Building the Kantorovich potential of three electrons on 8 sites of a honeycomb lattice

A finite lattice model has three electrons, at most one per site. Along two unit vectors at 60°, the sites are A (2,0), B (3,0), C (1,1), D (3,1), E (1,2), F (2,2), G (0,3), H (2,3):

   A B
  C   D
   E F
  G   H

The Coulomb pair energy 100/r is rounded to w = 100, 58, 50, 38, 33 at squared distances r² = 1, 3, 4, 7, 9. The mean occupations are ρ = A 0.4, B 0.2, C 0.6, D 0.1, E 0.5, F 0.5, G 0.1, H 0.6. A plan is a mixture of configurations (lists of occupied sites) with these means, and V is the least mean repulsion of any plan. No quantum state with these occupations has less.

The pair energies are
    B   C   D   E   F   G   H
A 100 100  58  58  50  38  33
B      58 100  50  58  33  38
C          50 100  58  58  38
D              58 100  38  58
E                 100 100  58
F                      58 100
G                          50

Given any potential u on the sites, call a configuration's repulsion minus its sum of u its net energy. If c is the lowest of the 56 net energies, averaging gives V ≥ c + Σ u_i ρ_i. Start from u = 0. The lowest configurations are AGH, BGH, so V ≥ c = 38 + 33 + 50 = 121.

If every lowest configuration has at most k electrons in a set S, but ρ(S) > k, raising u on S by δ gains δ(ρ(S) − k), until a fuller configuration ties. Each step scans many sets for an S with a large gain. It lists the configurations that are lowest, then one that ties with them soonest and its present net energy.
1. S = EF has ρ = 1 but gets none from AGH, BGH. AFG has 1 there, at 146, so δ = 25. Now u = (0, 0, 0, 0, 25, 25, 0, 0), c = 121, V ≥ 146.
2. S = CDEF has ρ = 1.7 but gets at most 1 from AFG, AGH, BEH, BGH. CDG has 2 there, at 146, so δ = 25. Now u = (0, 0, 25, 25, 50, 50, 0, 0), c = 96, V ≥ 163.5.
3. S = CEFH has ρ = 2.2 but gets at most 2 from AFG, BEH, CDG, CDH. CEH has 3 there, at 196 − 25 − 50 = 121, so δ = 25. Now u = (0, 0, 50, 25, 75, 75, 0, 25), c = 46, V ≥ 168.5.
4. S = ADEFG has ρ = 1.6 but gets 1 from BEH, CDH, CEH, CFH. AEH has 2 there, at 149 − 75 − 25 = 49, so δ = 3. Now u = (3, 0, 50, 28, 78, 78, 3, 25), c = 43, V ≥ 170.3.
5. S = ABCDEF has ρ = 2.3 but gets 2 from AEH, BEH, CDH, CEH, CFG, CFH, DEH. BCF has 3 there, at 174 − 50 − 78 = 46, so δ = 3. Now u = (6, 3, 53, 31, 81, 81, 3, 25), c = 37, V ≥ 171.2.
6. S = ACDEF has ρ = 2.1 but gets at most 2 from AEH, BCF, BEH, CDH, CEH, CFG, CFH, DEH. AEF has 3 there, at 208 − 6 − 81 − 81 = 40, so δ = 3. Now u = (9, 3, 56, 34, 84, 84, 3, 25), c = 31, V ≥ 171.5.

The lowest configurations can now be mixed into ρ, and such a plan attains the bound:
probability | configuration | repulsion | sum of u
0.3 | AEH | 58 + 33 + 58 = 149 | 118
0.2 | BCF | 58 + 58 + 58 = 174 | 143
0.1 | AEF | 58 + 50 + 100 = 208 | 177
0.1 | CDH | 50 + 38 + 58 = 146 | 115
0.1 | CEH | 100 + 38 + 58 = 196 | 165
0.1 | CFG | 58 + 58 + 58 = 174 | 143
0.1 | CFH | 58 + 38 + 100 = 196 | 165
Hence V = 0.3·149 + 0.2·174 + 0.1·208 + 0.1·146 + 0.1·196 + 0.1·174 + 0.1·196 = 171.5, which is 81.46 below the mean field, Σ_{i<j} w_ij ρ_i ρ_j = 252.96. Relative to that 81.46, the gap was 62% initially, 31% after step 1, 3.7% after step 3 and 0.37% after step 5.

Other starting points would have given:
trial potential | u, rounded | lowest | V ≥ | gap
the Hartree potential Σ_{j≠i} w_ij ρ_j | 163, 165, 164, 191, 194, 192, 169, 133 | ADG | 116.4 | 68%
the Fermi–Amaldi potential, 2/3 of Σ_{j≠i} w_ij ρ_j | 109, 110, 109, 127, 129, 128, 113, 89 | ADG | 121.9 | 61%
the potential of ρ less the one unit of charge nearest the site (its own first) | 103, 98, 124, 109, 144, 142, 96, 93 | AFG | 159.5 | 15%